Casimir bounds for Mn₂Cr₂ as a butterfly

Sites 1, 2 are Mn²⁺ (s = 5/2); sites 3, 4 are Cr³⁺ (s = 3/2). H = Σ J Sᵢ·Sⱼ over 5 bonds (model values, cm⁻¹):
J = 12 on 1–3, 1–4, 2–3, 2–4
J = 1 on 1–2
Bound E₀, the lowest of its 576 energies, by splitting H into solvable pieces.

Bounds are rounded outwards (lower ones down, upper ones up). Gaps come from the printed bounds.

If H is a sum of pieces, E₀ is at least the sum of their lowest eigenvalues. S(A) sums the spins on the sites A, so S(A)² = Σ s(s+1) + 2Σ Sᵢ·Sⱼ. Two such spins of sizes a and b, coupled to c (written a ⊗ b → c), have S(A)·S(B) = [c(c+1) − a(a+1) − b(b+1)]/2. Images are under the 4 symmetries generated by (3 4) and (1 2).

Minimizing each bond, E₀ ≥ −(5/2)×(5/2 + 1) − 4×12×(3/2)×(5/2 + 1) = −260.75. That would need S₁·S(2,3,4) = −8.75 − 2×5.25 = −19.25, below its minimum −16.25.

A star is a site with some of its neighbours. A linear program shares the couplings among stars:
  0.5 S₁·S(2,3,4) ≥ −0.5×(5/2)×(11/2 + 1) = −8.125; likewise S₂·S(1,3,4)
  11.5 S₃·S(1,2) ≥ −11.5×(3/2)×(5 + 1) = −103.5; likewise S₄·S(1,2)
Pairs in several pieces get their full J: 2×0.5 = 1 on 1–2; 11.5 + 0.5 = 12 on 1–3 (and pairs equivalent by symmetry). So E₀ ≥ −2×8.125 − 2×103.5 = −223.25. No weights do better: ⟨Sᵢ·Sⱼ⟩ = −7.25 on 1–2; −4.5 on 1–3, 1–4, 2–3, 2–4 obeys all such inequalities at this energy. But it makes S(1,2,3)² = 21.25 + 2×(−7.25 − 2×4.5) = −11.25, below its minimum 0.75.

Adding triangles:
  0.25 S(1,2,3)² ≥ 0.25×(1/2)×(3/2) = 0.1875; likewise S(1,2,4)²
  11.5 S₃·S(1,2) ≥ −11.5×(3/2)×(5 + 1) = −103.5; likewise S₄·S(1,2)
Pairs in several pieces get their full J: 2×0.5 = 1 on 1–2; 11.5 + 0.5 = 12 on 1–3 (and pairs equivalent by symmetry). Subtract the squares' s(s+1) terms, 1×8.75 + 0.5×3.75 = 10.625. So E₀ ≥ 2×0.1875 − 2×103.5 − 10.625 = −217.25. Bicliques such as S(1,2)·S(3,4) gain nothing.

S(A)², S(B)² and S(A)·S(B) commute, so mixed pieces are solvable too, bonded or not:
  12 S₃·S(1,2) + 0.25 S(1,2)² is least at 3/2 ⊗ 5 → 7/2: 12×(−9) + 0.25×30 = −100.5 [2 images]
Pairs in several pieces get their full J: 2×0.5 = 1 on 1–2 (and pairs equivalent by symmetry). Subtract the squares' s(s+1) terms, 1×8.75 = 8.75. So E₀ ≥ −2×100.5 − 8.75 = −209.75.

Any state's mean energy bounds E₀ from above. A collinear state with 3, 4 down frustrates 1–2 and gives −4×45 + 6.25 = −173.75. In a coupled state Sᵢ acts as gᵢS(A) (projection theorem), with g = 1 at first. Joining A to B adds the energy K times the product S(A)·S(B), where K = Σ J gᵢgⱼ over the bonds between them:
  Align S(1,2) to 5: g = 1/2, inner bonds 1×6.25 = 6.25.
  Align S(3,4) to 3: g = 1/2.
  S(1,2) with S(3,4), 5 ⊗ 3 → 2: product (6 − 30 − 12)/2 = −18, K = 4×12×(1/2)×(1/2) = 12, energy −216.
So E₀ ≤ 6.25 − 216 = −209.75, with S = 2.

method | certified E₀ | relative gap to −209.75
5 bonds | ≥ −260.75 | 24%
+ 10 stars | ≥ −223.25 | 6.4%
+ 2 triangles | ≥ −217.25 | 3.6%
+ 1 biclique | ≥ −217.25 | 3.6%
2 pieces as above | ≥ −209.75 | 0
SDP, ⟨O†O⟩ ≥ 0 for O linear in the spins (3 moments, <0.1 s) | ≥ −266.21 | 27%
SDP, O quadratic (12 moments, <0.1 s) | ≥ −209.7501 | <0.001%
collinear | ≤ −173.75 | 17%
coupled | ≤ −209.75 | 0

The bounds meet: E₀ = −209.75 cm⁻¹ exactly, and the coupled state minimizes every piece of the last split at once.